Exactly solvable pieces for the spin-5/2 Heisenberg model on the J₁–J₂ square lattice, J = (1, 1/3)

Spins 5/2 sit on the infinite J₁–J₂ square lattice. Its 2D cell has one site (A), and A(1,0) is A shifted by (1,0) cells. Each cell's four bonds form two symmetry classes:
class 1, J₁ = 1: A–A(1,0), A–A(0,1) (first neighbours, making a connected net)
class 2, J₂ = 1/3: A–A(1,1), A–A(1,−1) (second neighbours, making separate nets)
H = Σ J Sᵢ·Sⱼ counts each bond once, with ħ = 1. Bound the ground-state energy per site, e.

Decimal bounds are rounded outwards (lower ones down, upper ones up). Gaps and percentages come from the printed numbers.

Let cₖ be the mean of ⟨S·S⟩ over class k. The classes have 2 and 2 bonds per site, so e = 2c₁ + (2/3)c₂. An operator inequality on a small piece, averaged over its symmetry copies, constrains c₁ and c₂ in any state. Minimizing e under such constraints gives a lower bound. A piece's sites are numbered as listed, and a sum of spins shares its letter with its quantum number.

Single bonds allow −35/4 ≤ c₁, c₂ ≤ 25/4, so e ≥ −70/3, with the optimum c = (−35/4, −35/4).

Stars.
(a) On the four-arm star {A, A(1,0), A(−1,0), A(0,1), A(0,−1)}, K = S₂+S₃+S₄+S₅ and T = S₁+K give S₁·K = (1/2)T(T+1) − (1/2)K(K+1) − 35/8, with minimum −55/2 at (K, T) = (10, 15/2) (next −25 at (9, 13/2), then −45/2 at (8, 11/2)). Its four bonds of class 1 give 4c₁ ≥ −55/2, which the last optimum's −35 violates.
(b) On the eight-arm star {A, A(1,0), A(−1,0), A(0,1), A(0,−1), A(1,1), A(1,−1), A(−1,1), A(−1,−1)}, K = S₂+…+S₉ and T = S₁+K give S₁·K = (1/2)T(T+1) − (1/2)K(K+1) − 35/8, with minimum −105/2 at (K, T) = (20, 35/2) (next −50 at (19, 33/2), then −95/2 at (18, 31/2)). Its bonds 1–2, 1–3, 1–4, 1–5 (class 1) and 1–6, 1–7, 1–8, 1–9 (class 2) give 4c₁ + 4c₂ ≥ −105/2, which the last optimum's −70 violates.
By (a) and (b), e = (1/3)(4c₁) + (1/6)(4c₁ + 4c₂) ≥ −55/6 − 35/4 = −215/12, now at c = (−55/8, −25/4).

Simplices.
(c) On the tetrahedron {A, A(1,0), A(0,−1), A(1,−1)}, T = S₁+S₂+S₃+S₄ gives S₁·S₂ + S₁·S₃ + S₁·S₄ + S₂·S₃ + S₂·S₄ + S₃·S₄ = (1/2)T(T+1) − 35/2, with minimum −35/2 at T = 0 (next −33/2 at 1, then −29/2 at 2). Its bonds 1–2, 1–3, 2–4, 3–4 (class 1) and 1–4, 2–3 (class 2) give 4c₁ + 2c₂ ≥ −35/2, which the last optimum's −40 violates.
By (a) and (c), e = (1/6)(4c₁) + (1/3)(4c₁ + 2c₂) ≥ −55/12 − 35/6 = −125/12, now at c = (−55/8, 5).

Complete multipartite pieces.
(d) On the square {A, A(1,1), A(1,0), A(0,1)} (opposite corners first), K = S₁+S₂, L = S₃+S₄ and T = K+L give K·L = (1/2)T(T+1) − (1/2)L(L+1) − (1/2)K(K+1), with minimum −30 at (K, L, T) = (5, 5, 0) (next −29 at (5, 5, 1)). Its four bonds of class 1 give 4c₁ ≥ −30, which the last optimum's −55/2 satisfies.
They gain nothing, as c = (−55/8, 5) still satisfies all 4 inequalities kept for these pieces. The others aren't listed here.

Pieces with weighted inner bonds.
(e) On the bow tie {A, A(1,0), A(0,−1), A(−1,0), A(0,1)}, K = S₂+S₃, L = S₄+S₅, M = K+L and T = S₁+M give 2S₁·M + S₄·S₅ + S₂·S₃ = T(T+1) − M(M+1) + (1/2)L(L+1) + (1/2)K(K+1) − 105/4, with minimum −85/2 at (K, L, M, T) = (4, 4, 8, 11/2), (4, 5, 9, 13/2) and (5, 5, 10, 15/2) (next −83/2 at (3, 4, 7, 9/2) and (3, 5, 8, 11/2)), up to swapping like groups of sites. Its bonds 1–2, 1–3, 1–4, 1–5 (class 1) and 2–3, 4–5 (class 2), counted with their weights, give 8c₁ + 2c₂ ≥ −85/2, which the last optimum's −45 violates.
By (c) and (e), e = (1/6)(4c₁ + 2c₂) + (1/6)(8c₁ + 2c₂) ≥ −35/12 − 85/12 = −10, now at c = (−25/4, 15/4).

Trial states give upper bounds.
Put A up, reversing with each step along the first or second axis. Then 2 of 2 and 0 of 2 bonds are antiparallel, so c = (−25/4, 25/4) and e ≤ −25/3 < −8.3333.
On each antiparallel bond, with i up and j down, now apply exp(−2iθ SˣᵢSʸⱼ), and write s = sin θ, u = cos θ. These gates commute, and a partner of spin S shortens a site's mean spin by u^(2S). Summing 2S over a site's partners gives m = 20. With g = uᵐ⁻¹, a gated bond's ⟨S·S⟩ is multiplied by gᵢgⱼ + s(gᵢ + gⱼ), and any other's by u^(2S) for each partner that its ends don't share:
  c₁ = −(25/4)u³⁸ − (25/2)su¹⁹
  c₂ = (25/4)u²⁰
At s = 0.06, c ≈ (−6.5608, 6.0286) and e ≤ −9.1025.
Or isolate the tetrahedron {A, A(1,1), A(1,0), A(0,1)}, repeated by (2,0) and (0,2). Rotation-averaged ground states make all other bonds vanish. On {A, A(1,1), A(1,0), A(0,1)}, K = S₁+S₂, L = S₃+S₄ and T = K+L give K·L + (1/3)S₃·S₄ + (1/3)S₁·S₂ = (1/2)T(T+1) − (1/3)L(L+1) − (1/3)K(K+1) − 35/6, with minimum −155/6 at (K, L, T) = (5, 5, 0). So e ≤ (−155/6)/4 = −155/24 < −6.4583.

Each row keeps the pieces above it, except in the last column. Gaps run from the exact fractions above to the −9.1025 of the gated state, relative to its magnitude.
pieces added | inequalities kept for these pieces (the strongest for each left side) | e ≥ | gap | e ≥ from these and single bonds
single bonds | 4 | −23.3334 | 156% | −23.3334
stars | 7 | −17.9167 | 97% | −17.9167
simplices | 1 | −10.4167 | 14% | −10.8334
complete multipartite pieces | 4 | −10.4167 | 14% | −15.6667
pieces with weighted inner bonds | 258 | −10.0000 | 9.9% | −10.0000
The last column also rests on:
  4c₁ + 4c₂ ≥ −34, from equal weights on the square pyramid {A, A(1,0), A(−1,0), A(0,1), A(0,−1)}
  24c₁ + 12c₂ ≥ −105, from weights 7 (2–3, 2–4, 3–4) and 5 (1–2, 1–3, 1–4) on the tetrahedron {A, A(1,0), A(0,1), A(1,1)}
  for simplices, e = (1/3)(−c₂) + (1/2)(4c₁ + 2c₂) ≥ −25/12 − 35/4 = −65/6
  for complete multipartite pieces, e = (1/3)(4c₁) + (1/6)(4c₁ + 4c₂) ≥ −10 − 17/3 = −47/3
  for pieces with weighted inner bonds, e = (1/36)(24c₁ + 12c₂) + (1/6)(8c₁ + 2c₂) ≥ −35/12 − 85/12 = −10
Of the inequalities kept in all rows together, 263 aren't printed above, as no bound in the table needs them.

So −10.0000 ≤ e ≤ −9.1025. The gated state leaves slack 3.3140 in (c) and 2.0708 in (e). Multiplied by 1/6 and 1/6, that is 62% and 38% of the gap of 0.8975. With e ≤ −9.1025, single bonds and the lettered inequalities force −6.875 ≤ c₁ ≤ −4.903; c₂ ≥ 1.057.

Varying J₂ alone also uses:
  4c₂ ≥ −55/2, from equal weights on the four-arm star {A, A(1,1), A(1,−1), A(−1,1), A(−1,−1)}
  24c₁ + 19c₂ ≥ −595/4, from weights 7 (1–2, 1–3, 1–4, 1–5) and 5 (3–4, 3–5, 4–5) on the 5-site piece {A, A(−1,−1), A(1,0), A(0,1), A(1,1)}
  31c₁ + 16c₂ ≥ −545/4, from weights 5 (1–2, 3–4, 5–6) and 4 (1–3, 1–4, 1–5, 1–6, 2–3, 2–4, 2–5, 2–6) on the 6-site piece {A, A(1,0), A(0,1), A(1,1), A(0,−1), A(1,−1)}
The bound is then a broken line:
J₂ | optimal c | e ≥
0 to 1/4 | (−55/8, 25/4) | −55/4 + (25/2)J₂
1/4 to 1/2 | (−25/4, 15/4) | −25/2 + (15/2)J₂
1/2 to 16/31 | (−15/4, −5/4) | −15/2 − (5/2)J₂
16/31 to 19/24 | (−167/164, −1073/164) | −167/82 − (1073/82)J₂
19/24 to 2 | (−145/192, −55/8) | −145/96 − (55/4)J₂